Stability against breakup of charges (+3, −1, −1, −1) of masses (5, 2, 1.5, 1)

Four point charges move in continuous three-dimensional space, with H = Σ pᵢ²/2mᵢ + Σᵢ<ⱼ qᵢqⱼ/rᵢⱼ and ħ = 1. Particles 1 to 4 have charges +3, −1, −1, −1 and masses 5, 2, 1.5, 1. E is the bottom of the spectrum, at zero total momentum. Labels such as 12 name groups of particles. Is there a bound state, and by how much?

All bounds are rounded outwards (lower ones down, upper ones up). Percentages come from the printed numbers and, except the first trial function's, are rounded down.

By the HVZ theorem the continuum starts at the lowest breakup into two fragments. A trial energy proves binding only against lower bounds on those. A fragment with no attraction counts as 0, and a pair with attraction −g/r and ν = 1/mᵢ + 1/mⱼ has −g²/(2ν). Triples are bounded below by a verified local energy (Barta) or by their pairs. Upper bounds come from Gaussians or from their own breakups. Rounded outwards:
12: g = 3, ν = 0.7, energy [−6.4286, −6.4285]
13: g = 3, ν = 13/15, energy [−5.1924, −5.1923]
14: g = 3, ν = 1.2, energy −3.75
123: [−9.4683, −9.4496], at least 46% below its pair 12
124: [−8.4448, −8.4260], at least 31% below its pair 12
134: [−7.3364, −7.2913], at least 40% below its pair 13

The breakups are:
fragments | their charges | energy
123 + 4 | +1, −1 | [−9.4683, −9.4496]
124 + 3 | +1, −1 | [−8.4448, −8.4260]
134 + 2 | +1, −1 | [−7.3364, −7.2913]
12 + 34 | +2, −2 | [−6.4286, −6.4285]
13 + 24 | +2, −2 | [−5.1924, −5.1923]
14 + 23 | +2, −2 | −3.75
234 + 1 | −3, +3 | 0
The lowest is 123 + 4. If the lowest breakup has oppositely charged fragments, their 1/r tail binds them. Here every breakup is of that type. So the system is bound whatever a trial function gives.

A first trial function is exp(−Σ aᵢⱼrᵢⱼ²), with a₁₂ = 4.5, a₁₃ = 2.2, a₁₄ = 0.33 and the rest zero. Its kinetic energy is (3/2)Σaν ≈ (3/2)(4.5 × 0.7 + 2.2 × 13/15 + 0.33 × 1.2) ≈ 8.18. Each ⟨1/r⟩ is √(8/(πΩ)), where Ω is the pair's resistance in a network of conductances aᵢⱼ: Ω₁₂ = 0.2222, Ω₁₃ = 0.4545, Ω₁₄ = 3.030, Ω₂₃ = 0.6768, Ω₂₄ = 3.253, Ω₃₄ = 3.485. The potential energy is −3 × 3.385 − 3 × 2.367 − 3 × 0.9167 + 1.940 + 0.8848 + 0.8548 ≈ −16.33. The total, about −8.15, is 14% short of −9.4683.

Sums of such Gaussians, with every aᵢⱼ locally optimized as a random search adds terms, under a growing cap on their widths, give in ball arithmetic the upper bounds U. Margins are relative, and rounded down.
Gaussians | U | margin below −9.4683 | below −9.4496 (no proof) | seconds
1 | −8.19 | −13.6% | −13.4% | 0.02
3 | −9.50 | 0.334% | 0.533% | 0.06
8 | −9.97 | 5.29% | 5.50% | 0.2
20 | −10.1346 | 7.03% | 7.24% | 0.6
60 | −10.1770 | 7.48% | 7.69% | 2.3
200 | −10.1806 | 7.52% | 7.73% | 12

U first passes −9.4683 with three Gaussians. The system is bound, by at least 0.712. A separate splitting of H into triples gives E ≥ −10.300, so the binding energy is at most 0.851.

In the last trial state (⟨1/r⟩ is rounded so as to raise the energy, and ⟨r⟩ is uncertified):
pairs | qᵢqⱼ | ⟨1/r⟩ | ⟨r⟩ | ⟨r⟩ of the pair alone
12 | −3 | 3.9032 | 0.397 | 0.350
13 | −3 | 2.8229 | 0.560 | 0.433
14 | −3 | 1.5018 | 1.09 | 0.600
23 | +1 | 1.9665 | 0.696 | –
24 | +1 | 1.2431 | 1.17 | –
34 | +1 | 1.1135 | 1.26 | –